The vorticity at which a superconducting disc nucleates in a non-uniform field

The linearized Ginzburg–Landau operator H = (−i∇ − A)² acts on the continuum disc r < 1, with ∂ψ/∂r = 0 at r = 1. The field is B = 8 − 8r², so A_φ = 4r − 2r³. Which angular factor e^(imφ) has the lowest level E, and what is E?

Bounds are rounded outwards (lower ones down, upper ones up). Gaps come from the printed numbers.

The enclosed flux is Φ = 4r² − 2r⁴ quanta, and sector m has the potential (m − Φ)²/r². Since 0 ≤ Φ ≤ 2, any m < 0 or m > 2 has a higher potential everywhere than the nearer of those two, and can't be lowest. Put x = r² and write the radial function as r^|m| f(x). For f > 0 obeying the boundary conditions, a sector's lowest level lies within the range of Hf/f (Barta). When its numerator and denominator are expanded in x^j(1 − x)^(n − j), with n the larger degree, Hf/f is a weighted mean of the ratios of their coefficients. Numerical solutions suggest separating the sectors at 2.5.

m = 1: Hf = −4x f″ − 8f′ − (8 − 20x + 16x² − 4x³)f, with f′(1) = −½f(1).
  f = 13 − 15x + 14x² − 8x³ + 2x⁴, f′ = −15 + 28x − 24x² + 8x³,
  Hf/f = (16 + 44x − 236x² + 476x³ − 460x⁴ + 224x⁵ − 64x⁶ + 8x⁷)/(13 − 15x + 14x² − 8x³ + 2x⁴).
The ratios are 16/13 ≈ 1.23, 156/76 ≈ 2.05, 364/197 ≈ 1.85, 516/292 ≈ 1.77, 524/265 ≈ 1.98, 336/146 ≈ 2.30, 104/45 ≈ 2.31, 8/6 ≈ 1.33, all below 2.5.

m = 0: Hf = −4x f″ − 4f′ + (16x − 16x² + 4x³)f, with f′(1) = 0.
  f = 4 − 3x + 3x² − x³, f′ = −3 + 6x − 3x²,
  Hf/f = (12 + 16x − 76x² + 112x³ − 76x⁴ + 28x⁵ − 4x⁶)/(4 − 3x + 3x² − x³).
The ratios are 12/4 ≈ 3.00, 88/21 ≈ 4.19, 184/48 ≈ 3.83, 208/61 ≈ 3.41, 144/45 ≈ 3.20, 60/18 ≈ 3.33, 12/3 ≈ 4.00, all above 2.5.

m = 2: Hf = −4x f″ − 12f′ − (16 − 24x + 16x² − 4x³)f, with f′(1) = −f(1).
  f = 21 − 33x + 33x² − 23x³ + 10x⁴ − 2x⁵, f′ = −33 + 66x − 69x² + 40x³ − 10x⁴,
  Hf/f = (60 − 24x − 276x² + 812x³ − 1092x⁴ + 772x⁵ − 300x⁶ + 72x⁷ − 8x⁸)/(21 − 33x + 33x² − 23x³ + 10x⁴ − 2x⁵).
The ratios are 60/21 ≈ 2.86, 456/135 ≈ 3.38, 1236/390 ≈ 3.17, 2012/658 ≈ 3.06, 2188/705 ≈ 3.10, 1524/489 ≈ 3.12, 620/214 ≈ 2.90, 136/54 ≈ 2.52, 16/6 ≈ 2.67, all above 2.5.

So the ground state has m = 1. Polynomials fitted to flatten Hf/f about the numerical energies, checked exactly, for it and for m = 2, which lies about 1.04 higher:
degree | E ≥ | E ≤ | m = 2 level ≥ | ≤ | E's gap/splitting | seconds
3 | 1.1 | 2.5 | 1.4 | 4.1 | 1.3 | 0.01
4 | 1.74 | 2.02 | 2.65 | 3.17 | 0.27 | 0.02
6 | 1.8882 | 1.8957 | 2.920 | 2.935 | 0.0072 | 0.02
8 | 1.89195 | 1.89209 | 2.92758 | 2.92781 | 1.3e-4 | 0.03
11 | 1.89202092 | 1.89202108 | 2.92769827 | 2.92769854 | 1.5e-7 | 0.04

The candidate sectors' lowest levels are about 3.551 (m = 0), 1.892 (m = 1) and 2.928 (m = 2).

The lowest sector as B is scaled:
factor | m | lower | upper
0.3 | 0 | 0.3291 | 0.3292
0.55 | 0 | 1.0992 | 1.0993
0.85 | 1 | 1.6119 | 1.6120
1 | 1 | 1.8920 | 1.8921
1.1 | 1 | 2.1731 | 2.1732